Two strictly correlated electrons in a dot of 16 squares

In the continuous plane, the density ρ is constant on unit squares, listed with their lowest corners: A (1,0) 0.2, B (2,0) 0.15, C (0,1) 0.1, D (1,1) 0.15, E (2,1) 0.1, F (3,1) 0.1, G (0,2) 0.2, H (1,2) 0.15, J (2,2) 0.15, K (3,2) 0.2, L (4,2) 0.1, M (0,3) 0.05, P (1,3) 0.1, Q (2,3) 0.1, R (3,3) 0.1, Y (2,4) 0.05. Pairs at distance d repel with w = 1/d. V is the least mean repulsion of any plan, a joint distribution of the 2 positions with density ρ.

Bounds on V are rounded outwards (lower ones down, upper ones up). Gaps come from the printed numbers.

With ∫rρ = (4.3, 4.3) and ∫r²ρ ≈ 23.53, the mean d² of a pair is at most 2(23.53 − 36.98/2) ≈ 10.1, which would need a fixed centre of mass. As w is falling and convex in d², V ≥ 0.314.

A plan on cell centres becomes a continuous one, with the same distances, when all particles slide together across their cells. This one gives V ≤ 0.359:
probability | cells | d² | repulsion, rounded
0.15 | AJ | 5 | 0.447
0.05 | AQ | 10 | 0.316
0.05 | BH | 5 | 0.447
0.05 | BP | 10 | 0.316
0.05 | BQ | 9 | 0.333
0.1 | CK | 10 | 0.316
0.1 | DR | 8 | 0.354
0.05 | DY | 10 | 0.316
0.05 | EM | 8 | 0.354
0.05 | EP | 5 | 0.447
0.1 | FG | 10 | 0.316
0.1 | GK | 9 | 0.333
0.1 | HL | 9 | 0.333

For a lower bound, take any plan and round each coordinate up or down at random, independently and without bias, to a mesh of spacing h. That adds a variance of h²/6 on average, so if w″ ≤ κ the repulsion rises by at most κh²/6 for each pair and axis, or κh²/3 in all. Lowering 1/d to (3c² − d²)/(2c³) for d < c makes κ = 2/c³. Whatever the plan, each cell's weight goes equally to its corners, giving node occupations m. So for any potential u on the nodes, the rounded plan costs at least the mesh bound, Σmu + min(repulsion − Σu), minimized over all their configurations. For h = 1 and c = 3, with an optimal u rounded:
y = 0, x = 1, 2, 3: m = 0.05, 0.0875, 0.0375; u = 0.03, 0.063, 0.046
y = 1, x = 0, 1, 2, 3, 4: m = 0.025, 0.1125, 0.15, 0.0875, 0.025; u = 0.03, 0.105, 0.146, 0.129, 0.055
y = 2, x = 0, 1, 2, 3, 4, 5: m = 0.075, 0.15, 0.1375, 0.1375, 0.1, 0.025; u = 0.06, 0.144, 0.202, 0.177, 0.094, 0.01
y = 3, x = 0, 1, 2, 3, 4, 5: m = 0.0625, 0.125, 0.125, 0.1375, 0.1, 0.025; u = 0.043, 0.126, 0.174, 0.151, 0.076, 0.003
y = 4, x = 0, 1, 2, 3, 4: m = 0.0125, 0.0375, 0.0625, 0.0625, 0.025; u = 0.004, 0.052, 0.091, 0.074, 0.035
y = 5, x = 2, 3: m = 0.0125, 0.0125; u = 0.007, 0
Rounded down, Σmu is 0.2256 and the minimum is 0.0953, with particles at (1, 2) and (4, 2).

Finer meshes, with upper bounds from sliding plans across cells of side h (the best of which stands for V in gap/V), give
h | nodes | c | mesh bound | κh²/3, rounded up | V ≥ | V ≤ | gap/V | time
1 | 27 | 3 | 0.320 | 0.025 | 0.295 | 0.359 | 19% | 0.02 s
1/2 | 85 | 2.9 | 0.3307 | 0.0069 | 0.3238 | 0.3442 | 6.0% | 0.03 s
1/3 | 175 | 2.8 | 0.3339 | 0.0034 | 0.3305 | 0.3416 | 3.3% | 0.07 s
1/4 | 297 | 2.8 | 0.3344 | 0.0019 | 0.3325 | 0.3406 | 2.4% | 0.2 s
1/6 | 637 | 2.7 | 0.3362 | 0.0010 | 0.3352 | 0.3400 | 1.4% | 0.7 s
1/8 | 1105 | 2.7 | 0.3364 | 0.0006 | 0.3358 | 0.3398 | 1.2% | 2 s

Averages over the finest plan (uncertified):
one electron in | its partner's position | distance
A, around (1.5, 0.5) | (2.6, 3.1) | 2.9
B, around (2.5, 0.5) | (1.6, 3.2) | 2.9
C, around (0.5, 1.5) | (3.2, 2.6) | 2.9
D, around (1.5, 1.5) | (3.6, 3.4) | 3.0
E, around (2.5, 1.5) | (1.0, 3.7) | 2.9
F, around (3.5, 1.5) | (0.8, 2.7) | 3.0
G, around (0.5, 2.5) | (3.3, 2.0) | 3.0
H, around (1.5, 2.5) | (3.7, 1.4) | 2.9
J, around (2.5, 2.5) | (1.1, 1.1) | 2.7
K, around (3.5, 2.5) | (0.7, 1.8) | 3.0
L, around (4.5, 2.5) | (1.6, 2.2) | 3.0
M, around (0.5, 3.5) | (2.6, 1.6) | 2.9
P, around (1.5, 3.5) | (2.5, 0.7) | 3.0
Q, around (2.5, 3.5) | (1.7, 0.6) | 3.0
R, around (3.5, 3.5) | (1.5, 1.3) | 3.0
Y, around (2.5, 4.5) | (2.0, 1.5) | 3.1